Counting the bound states of the well e^(−r²) + 20e^(−16r²)

In the continuum in three dimensions, H = −∇² + V(r) (ħ = 1, mass ½), with V(r) = −60(e^(−r²) + 20e^(−16r²)). For E = 0, −300 and −500, limit the number N(ℓ) of levels below E with angular momentum ℓ, and the total Σ(2ℓ + 1)N(ℓ).

Limits and their constants are rounded outwards to the digits shown (lower ones down, upper ones up), before being turned into whole counts. The tables' limits and the percentages come from the printed numbers.

In t = ln r, N(ℓ) counts the levels of −d²/dt² − q below −λ², where λ = ℓ + ½ and q = r²(E − V). At E = 0, q = 60r²(1 + 20e^(−15r²))e^(−r²), which peaks at r ≈ 0.27. As q ≤ 31.33 ≤ 6.5², only ℓ ≤ 5 can count (Hardy). Each nodal interval needs its own share of ∫q₊^p dt, where q₊ = max(q, 0) (Bargmann for p = 1, otherwise Glaser–Martin–Grosse–Thirring):
∫q₊ dt = 67.5, times 1/2, gives N ≤ 33.75/λ
∫q₊² dt = 3242025/2312 ≈ 1402.3, times 3/16, gives N ≤ 263.0/λ³
∫q₊⁴ dt ≈ 832180, times 945/8192, gives N ≤ 96000/λ⁷
∫√q₊ dt ≈ 17.246, times 2/π, gives N ≤ 10.98, as V is monotonic (Calogero–Cohn)
Solvable wells in t, with y ∝ r^b, give both limits. Pöschl and Teller's c + Ay/(1 + y)² has ⌈(√(A + b²/4) − 2√(λ² − c))/b − ½⌉ levels. A negative count means none. Interval arithmetic proves:
(a) Aimed at ℓ = 4, y = (r/0.26)^(5/2) allows q ≥ −2.1 + 132y/(1 + y)², so N ≥ ⌈4.122 − 4√(λ² + 2.1)/5⌉.
(b) Aimed at ℓ = 0, y = (r/0.26)² allows q ≥ −0.68 + 100y/(1 + y)², so N ≥ ⌈4.524 − √(λ² + 0.68)⌉.
(c) Aimed at ℓ = 4, y = (r/0.39)^(3/2) allows q ≤ 5.36 + 116y/(1 + y)², so N ≤ ⌈6.698 − 4√(λ² − 5.36)/3⌉ for λ² > 5.36.
(d) Aimed at ℓ = 0, y = (r/0.4)² allows q ≤ 244y/(1 + y)², so N ≤ ⌈7.327 − λ⌉.
The table has the three integral limits that depend on λ, which are to be rounded down, and the lettered ones, which are to be rounded up. Then come the range that all the limits prove, Calogero and Cohn's included, and the true N from a validated node count.
ℓ | p=1 | p=2 | p=4 | (a) | (b) | (c) | (d) | proved | N
0 | 67.5 | 2110 | 12300000 | 2.89 | 3.55 | none | 6.83 | 4–7 | 5
1 | 22.5 | 77.93 | 5620 | 2.45 | 2.81 | none | 5.83 | 3–6 | 5
2 | 13.5 | 16.9 | 158 | 1.81 | 1.89 | 5.45 | 4.83 | 2–5 | 4
3 | 9.65 | 6.14 | 14.93 | 1.09 | 0.92 | 3.20 | 3.83 | 2–4 | 3
4 | 7.50 | 2.89 | 2.57 | 0.33 | −0.06 | 1.56 | 2.83 | 1–2 | 1
5 | 6.14 | 1.59 | 0.64 | −0.43 | −1.04 | 0.05 | 1.83 | 0 | 0
The total, 70, is bracketed by 4 + 9 + 10 + 14 + 9 = 46 and 7 + 18 + 25 + 28 + 18 = 96. For ℓ ≤ 5, Bargmann alone allows 390, and all the integrals 150. Numerically, as λ rises from ½, N drops at λ ≈ 1.546, 2.578, 3.612, 4.125 and 4.994. These have Σλ ≈ 16.855 and Σλ³ ≈ 262.69, which are 50% and 99.9% of their Lieb–Thirring limits, 33.75 and 263.0.

At E = −300, q = 60r²(−5 + e^(−r²) + 20e^(−16r²)), which peaks at r ≈ 0.20 and vanishes at 0.315. As q ≤ 15.63 ≤ 4.5², only ℓ ≤ 3 can count. The integrals are about 17.785, 189.60, 32217 and 6.8561, so N ≤ 8.893/λ, 35.55/λ³, 3717/λ⁷ and 4.37.
Morse's c + A(2y − y²) has ⌈(√A − √(λ² − c))/|b| − ½⌉ levels.
(a) Aimed at ℓ = 0, y = (r/0.2)^(3/2) allows q ≥ −1.32 + 15(2y − y²), so N ≥ ⌈2.081 − 2√(λ² + 1.32)/3⌉.
(b) Aimed at ℓ = 2, y = (r/0.18)⁴ allows q ≤ 3.5 + 56y/(1 + y)², so N ≤ ⌈1.437 − √(λ² − 3.5)/2⌉ for λ² > 3.5.
(c) Aimed at ℓ = 0, y = (r/0.18)^(5/2) allows q ≤ 0.15 + 64y/(1 + y)², so N ≤ ⌈2.739 − 4√(λ² − 0.15)/5⌉.
ℓ | p=1 | p=2 | p=4 | (a) | (b) | (c) | proved | N
0 | 17.8 | 285 | 476000 | 1.24 | none | 2.49 | 2–3 | 2
1 | 5.93 | 10.6 | 218 | 0.82 | none | 1.58 | 1–2 | 1
2 | 3.56 | 2.28 | 6.09 | 0.24 | 0.61 | 0.77 | 1 | 1
3 | 2.55 | 0.83 | 0.58 | −0.38 | −0.04 | −0.04 | 0 | 0
The total, 10, is bracketed by 2 + 3 + 5 = 10 and 3 + 6 + 5 = 14.

At E = −500, q = 20r²(−25 + 3e^(−r²) + 60e^(−16r²)), which peaks at r ≈ 0.16 and vanishes at 0.249. As q ≤ 9.12 ≤ 3.5², only ℓ ≤ 2 can count. The integrals are about 9.8973, 61.061, 3511.4 and 5.0488, so N ≤ 4.949/λ, 11.45/λ³, 405.1/λ⁷ and 3.22.
(a) Aimed at ℓ = 0, y = (r/0.17)² allows q ≥ 8.8(2y − y²), so N ≥ ⌈0.983 − λ/2⌉.
(b) Aimed at ℓ = 2, y = (r/0.16)³ allows q ≤ 0.95 + 32.8y/(1 + y)², so N ≤ ⌈1.474 − 2√(λ² − 0.95)/3⌉ for λ² > 0.95.
(c) Aimed at ℓ = 0, y = (r/0.13)³ allows q ≤ 0.14 + 48y/(1 + y)², so N ≤ ⌈1.863 − 2√(λ² − 0.14)/3⌉.
ℓ | p=1 | p=2 | p=4 | (a) | (b) | (c) | proved | N
0 | 9.90 | 91.6 | 51900 | 0.73 | none | 1.65 | 1–2 | 1
1 | 3.30 | 3.40 | 23.8 | 0.23 | 0.72 | 0.90 | 1 | 1
2 | 1.98 | 0.74 | 0.67 | −0.27 | −0.06 | 0.22 | 0 | 0
The total, 4, is bracketed by 1 + 3 = 4 and 2 + 3 = 5.